The hyperfine ground state of an organic radical with 15 nuclei

A spin 1/2, S₁, has H = Σ A S₁·I (model values, MHz) with 1 × ¹³C (I = 1/2, A = 60), 3 × ¹⁹F (I = 1/2, A = 40), 9 × ¹H (I = 1/2, A = 10) and 2 × ¹⁹F (I = 1/2, A = 1). Bound the lowest energy E₀.

Bounds are rounded outwards (lower ones down, upper ones up), term by term in the sums for δ. Errors come from the printed bounds.

E₀ is at least the sum of the minima of H's parts, and for spins a ≤ b a dot product lies between −a(b+1) and ab. Nucleus by nucleus, E₀ ≥ −60×(1/2)×(1/2 + 1) − 3×40×(1/2)×(1/2 + 1) − 9×10×(1/2)×(1/2 + 1) − 2×1×(1/2)×(1/2 + 1) = −204.

Call the groups' total spins S₂ to S₅. A star of bonds has no sign problem, so by Perron–Frobenius the ground state has each at its largest size, K = 1/2 for S₂, 3×1/2 = 3/2 for S₃, 9×1/2 = 9/2 for S₄ and 2×1/2 = 1 for S₅. Lieb–Mattis gives its total spin, S = |1/2 + 3/2 + 9/2 + 1 − 1/2| = 7. The collinear state gives E₀ ≤ −(1/2)×(60×1/2 + 40×3/2 + 10×9/2 + 1×1) = −68, and group by group E₀ ≥ −60×(1/2)×(1/2 + 1) − 40×(1/2)×(3/2 + 1) − 10×(1/2)×(9/2 + 1) − 1×(1/2)×(1 + 1) = −123.5.

Slice the couplings into nested layers, each with one coupling to a sum of spins S(…):
  20 S₁·S₂ ≥ −20×(1/2)×(1/2 + 1) = −15
  30 S₁·S(2,3) ≥ −30×(1/2)×(2 + 1) = −45
  9 S₁·S(2,3,4) ≥ −9×(1/2)×(13/2 + 1) = −33.75
  S₁·S(2,3,4,5) ≥ −1×(1/2)×(15/2 + 1) = −4.25
So E₀ ≥ −98.

For spin 1/2 and A > 0 the ground state has every group up and the central spin down, mixed with single flip-flops. Its energy is −ΣAK/2 − δ, where the secular equation reads δ = Σ A²K/(2ΣAK + 2δ − A). Here 2ΣAK = 272 and A²K = 60²×1/2 = 1800, 40²×3/2 = 2400, 10²×9/2 = 450, 1²×1 = 1. The right side falls with δ, so upper and lower bounds alternate, starting from half the largest A:
  δ ≤ 30 gives δ ≥ 1800/272 + 2400/292 + 450/322 + 1/331 ≥ 6.61 + 8.21 + 1.39 + 0.003 = 16.213
  δ ≥ 16.213 gives δ ≤ 1800/244.426 + 2400/264.426 + 450/294.426 + 1/303.426 ≤ 7.37 + 9.08 + 1.53 + 0.004 = 17.984
  δ ≤ 17.984 gives δ ≥ 1800/247.968 + 2400/267.968 + 450/297.968 + 1/306.968 ≥ 7.259 + 8.956 + 1.51 + 0.003 = 17.728
  δ ≥ 17.728 gives δ ≤ 1800/247.456 + 2400/267.456 + 450/297.456 + 1/306.456 ≤ 7.275 + 8.974 + 1.513 + 0.004 = 17.766
So E₀ ≥ −(272/4 + 17.766) = −85.766, and E₀ ≤ −85.728.

From above, couple spins of sizes a and b to c (a ⊗ b → c), step by step. In a coupled state Sᵢ acts as gᵢS(X) (projection theorem), with g = 1 at first. Joining X to Y adds the energy G times the product S(X)·S(Y), where G = Σ A gᵢgⱼ over the bonds between them:
  Align S(2,3) to 2: g = 1/4 for spin 1/2 and 3/4 for spin 3/2.
  Align S(4,5) to 11/2: g = 2/11 for spin 1 and 9/11 for spin 9/2.
  S₁ with S(2,3), 1/2 ⊗ 2 → 3/2: product (3.75 − 0.75 − 6)/2 = −1.5, G = 60×(1/4) + 40×(3/4) = 45, energy −67.5; g scales by (0.75 − 1.5)/3.75 = −1/5 and 6/5.
  S(1,2,3) with S(4,5), 3/2 ⊗ 11/2 → 7: product (56 − 3.75 − 35.75)/2 = 8.25, G = 10×(−1/5)×(9/11) + 1×(−1/5)×(2/11) = −92/55, energy −13.8.
So E₀ ≤ −67.5 − 13.8 = −81.3, with S = 7.

Diagonalizing 5 states certifies −85.7593 ≤ E₀ ≤ −85.7592 MHz. Measured from the upper end, and relative to the 17.7592 that it gains below the collinear state, the errors are 666% for nuclei, 213% for groups, 69% for layers, 0.038% for δ's lower bound on E₀ and 25% for the coupled state. At total Sᶻ = 7, ⟨Sᶻ⟩ ≈ −0.380 for S₁, 0.448 for S₂, 1.441 for S₃, 4.491 for S₄ and 1.000 for S₅.